Two-dimensional He⁺ at 0.5 bohr from a hard wall, odd in x: a lower bound from the local energy, built term by term

An electron moves in the xz plane at distance r from a nucleus of charge 2 fixed at the origin. A hard wall confines it to z ≥ −0.5. E is the lowest level that is odd in x. In atomic units
  H = −∇²/2 + V, with V = −2/r.
A large variational calculation gives E ≈ −0.461093 (computed), and the continuum for this symmetry starts at 0. The task is to prove a lower bound without a basis set.

The configurations are |z| ≤ r with z ≥ −0.5. The lowest state is unique and has no nodes beyond those that its symmetry forces, so it is χ times a function of r and z, where χ = x. As ∇²χ = 0, ∇²(χf) = χΔf, where Δf = ∇²f + 2∇χ·∇f/χ. Then
  |∇r|² = 1, |∇z|² = 1, ∇r·∇z = z/r, Δr = 3/r, Δz = 0.

The local energy of φ = χ exp(−S) is
  W = Hφ/φ = V + ΔS/2 − |∇S|²/2.
For any state ψ of this form, integration by parts gives ⟨ψ|H − W|ψ⟩ = ∫|∇ψ − ψ∇φ/φ|²/2 ≥ 0, so E ≥ inf W (Barta's inequality). Here S must be finite inside the region. It may have cusps, but no kink across a line, which would add a delta function to W. W is concave in the coefficients of S, so optimizing them is a convex problem with one constraint for each configuration, and only a few constraints are active. Adding a multiple of f to S changes W at the rate Δf/2 − ∇S·∇f. It can raise the best bound by at most its coefficient times the sum of these rates, weighted by the active constraints' Lagrange multipliers. Limits are for ε → 0⁺. Where W diverges, the constraint is that its leading coefficient is not negative, and the rates are those of that coefficient. The rates use the printed coefficients. Multipliers and optimized values are only computed. The multipliers add up to 1, apart from those where W diverges, and negligible ones are left out. “Proved” means that W ≥ the bound, with its denominators cleared, was verified rigorously for all configurations by Bernstein subdivision. Proved bounds are rounded down, and the gaps and their percentages come from the bounds and E as printed.

Start with S = αr + βz + γ ln(0.5 + z), for which
  W = (3α − 4)/(2r) − α²/2 − γ/(2(0.5 + z)²) − (β + γ/(0.5 + z))²/2 − αz(β + γ/(0.5 + z))/r.
With γ = 0, β = 0 and α = 1.34, E ≥ −0.9 is proved, which leaves a gap of 0.44 to the computed E.
At the optimum, the active constraints are:
  (1) r = 1/ε + 500, z = 500 (far away, at 90° to +z): multiplier 0.995
  (2) r = 2/ε, z = 1/ε (far away, at 60° to +z): W → −α²/2 − αβ/2 − β²/2, multiplier 0.005
  (3) r = ε, z = −ε (at the origin, along −z): εW → 3α/2 − 2, multiplier 0.89
Constraint (1) lies on r = 1/ε + z, where
  W → −α²/2 − γ/(2(0.5 + z)²) − (β + γ/(0.5 + z))²/2.

Each new term comes from a scan of simple ones, with constants sized from the variational wave function. Every candidate in turn is added, with all the coefficients roughly optimized, and one is picked by how much of the gap it closes, with a penalty for a long Δf. The other candidates shown are sampled afterwards, favouring those that gain, but leaving out any that beat it or nearly tie. Pairs of the candidates shown are tried too, though some may be skipped. A pair is kept only if it looks clearly better than those tried that include the term picked and have no tiny coefficient. The search also tries dropping a term that it added earlier, or changing any constant in it. These tries are reported only when they are adopted.

Round 1. About 50 candidates are tried for a term δf, including these:
  f = 1/(3 + r − z), Δf = −3/(r(3 + r − z)²) + 4/(3 + r − z)³ − 4z/(r(3 + r − z)³).
  f = 1/(1 + r + z), Δf = −3/(r(1 + r + z)²) + 4/(1 + r + z)³ + 4z/(r(1 + r + z)³).
  f = r², Δf = 8. It makes ε²W → −2δ² at r = 1/ε, z = 0, so δ = 0.
  f = ln(3 + r − z), Δf = 3/(r(3 + r − z)) − 2/(3 + r − z)² + 2z/(r(3 + r − z)²).
  f = z²/(2 + r), Δf = 2/(2 + r) − 7z²/(r(2 + r)²) + 2z²/(2 + r)³.
  f = z²/(2 + r)², Δf = 2/(2 + r)² − 14z²/(r(2 + r)³) + 6z²/(2 + r)⁴.
  f = r²/(1 + r), Δf = 8/(1 + r) − 7r/(1 + r)² + 2r²/(1 + r)³.
With all the coefficients optimized again:
  f | rates at (1), (2), (3) | weighted sum | best δ | bound
  1/(3 + r − z) | 0, 0, −0.17 | −0.15 | −1.8 | −0.82
  1/(1 + r + z) | 0, 0, −1.5 | −1.3 | −1.1 | −0.53
  ln(3 + r − z) | 0, 0, 0.5 | 0.45 | 0.87 | −0.82
  z²/(2 + r) | 0, −0.34, 0 | −0.0017 | no gain (meaning under about 1% of what is left to gain)
  z²/(2 + r)² | 0, 0, 0 | 0 | no gain
  r²/(1 + r) | −1.3, −1.3, 0 | −1.3 | −0.89 | −0.64
Keep 1/(1 + r + z), so that S = αr + βz + γ ln(0.5 + z) + δ/(1 + r + z).
With δ = −1, γ = −0.84, β = 0 and α = 1.03, E ≥ −0.531 is proved, which leaves a gap of 0.070.
At the optimum, the active constraints are:
  (1) r = 0.98, z = 0.3 (at 72° to +z): multiplier 0.658
  (2) r = 1/ε, z = 1/ε (far away, along +z): W → −α²/2 − αβ − β²/2, multiplier 0.33
  (3) r = 1/ε + 500, z = 500 (far away, at 90° to +z): multiplier 0.008
  (4) r = 0.38, z = −0.38 (along −z): multiplier 0.004
Constraint (4) lies on r = −z, where
  W = −(3α − 3δ − 4)/(2z) − γ/(2(0.5 + z)²) − (α − β − γ/(0.5 + z))²/2.

Round 2. About 50 candidates are tried for a term ηf, including these:
  f = r² − z², Δf = 6. It makes ε²W → −2η² at r = 1/ε, z = 0, so η = 0.
  f = z²/(10 + r), Δf = 2/(10 + r) − 7z²/(r(10 + r)²) + 2z²/(10 + r)³.
  f = z², Δf = 2. It makes ε²W → −2η² at r = 1/ε, z = 1/ε, so η = 0.
  f = ln(10 + r), Δf = 3/(r(10 + r)) − 1/(10 + r)².
  f = z/(10 + r), Δf = 2z/(10 + r)³ − 5z/(r(10 + r)²).
  f = 1/(3 + r − z).
  f = 1/(1 + r − z), Δf = −3/(r(1 + r − z)²) + 4/(1 + r − z)³ − 4z/(r(1 + r − z)³).
With all the coefficients optimized again:
  f | rates at (1), (2), (3), (4) | weighted sum | best η | bound
  z²/(10 + r) | 0.12, −1.0, 0, −0.49 | −0.25 | −0.025 | −0.526
  ln(10 + r) | 0.048, 0, 0, −0.40 | 0.030 | 2.2 | −0.503
  z/(10 + r) | 0.040, 0, 0, 0.77 | 0.029 | 0.23 | −0.524
  1/(3 + r − z) | 0.021, 0, 0, 0.93 | 0.018 | 0.072 | −0.527
  1/(1 + r − z) | 0.26, 0, 0, 4.6 | 0.19 | 0.0090 | −0.526
Keep ln(10 + r), so that S = αr + βz + γ ln(0.5 + z) + δ/(1 + r + z) + η ln(10 + r).
With η = 2, δ = −0.8, γ = −0.81, β = 0.03 and α = 0.885, E ≥ −0.505 is proved, which leaves a gap of 0.044.
At the optimum, the active constraints are:
  (1) r = 1.21, z = 0.42 (at 70° to +z): multiplier 0.67
  (2) r = 4.5, z = 4.5 (along +z): multiplier 0.32
  (3) r = 0.35, z = −0.35 (along −z): multiplier 0.01
Constraint (2) lies on r = z, where
  W = (3α − 4)/(2z) − 3δ/(2z(1 + 2z)²) + 4δ/(1 + 2z)³ − γ/(2(0.5 + z)²) + 3η/(2z(10 + z)) − η/(2(10 + z)²) − (α + β − 2δ/(1 + 2z)² + γ/(0.5 + z) + η/(10 + z))²/2.

Round 3. About 45 candidates are tried for a term ζf, including these:
  f = ln(5.5 + z), Δf = −1/(5.5 + z)².
  f = 1/(10 + r + z), Δf = −3/(r(10 + r + z)²) + 4/(10 + r + z)³ + 4z/(r(10 + r + z)³).
  f = z/(10 + r).
  f = z/(1 + r), Δf = 2z/(1 + r)³ − 5z/(r(1 + r)²).
  f = ln(1 + r), Δf = 3/(r(1 + r)) − 1/(1 + r)².
With all the coefficients optimized again:
  f | rates at (1), (2), (3) | weighted sum | best ζ | bound
  ln(5.5 + z) | 0.041, −0.096, 1.2 | 0.0088 | 0.31 | −0.501
  1/(10 + r + z) | −0.0030, 0.0047, −0.043 | −0.00094 | −5.0 | −0.500
  z/(10 + r) | 0.026, −0.054, 0.62 | 0.0063 | 1.1 | −0.498
  z/(1 + r) | 0.088, −0.086, 4.8 | 0.079 | 0.076 | −0.498
  ln(1 + r) | 0.040, −0.12, −1.9 | −0.031 | −0.36 | −0.492
Keep ln(1 + r), so that S = αr + βz + γ ln(0.5 + z) + δ/(1 + r + z) + η ln(10 + r) + ζ ln(1 + r).
With ζ = −0.36, η = 7, δ = −0.9, γ = −0.84, β = 0.026 and α = 0.582, E ≥ −0.494 is proved, which leaves a gap of 0.033.
The search went further, but those steps are left out, as each gained little or was not proved.

In all, S = 0.582r + 0.026z − 0.84 ln(0.5 + z) − 0.9/(1 + r + z) + 7 ln(10 + r) − 0.36 ln(1 + r)
gives E ≥ −0.494. The gap is 7.5% of the first one, and 7.1% of the binding energy. Optimized, all the terms give −0.492, and leaving out one that was added earlier would give:
  without 1/(1 + r + z): −0.651
  without ln(10 + r): −0.513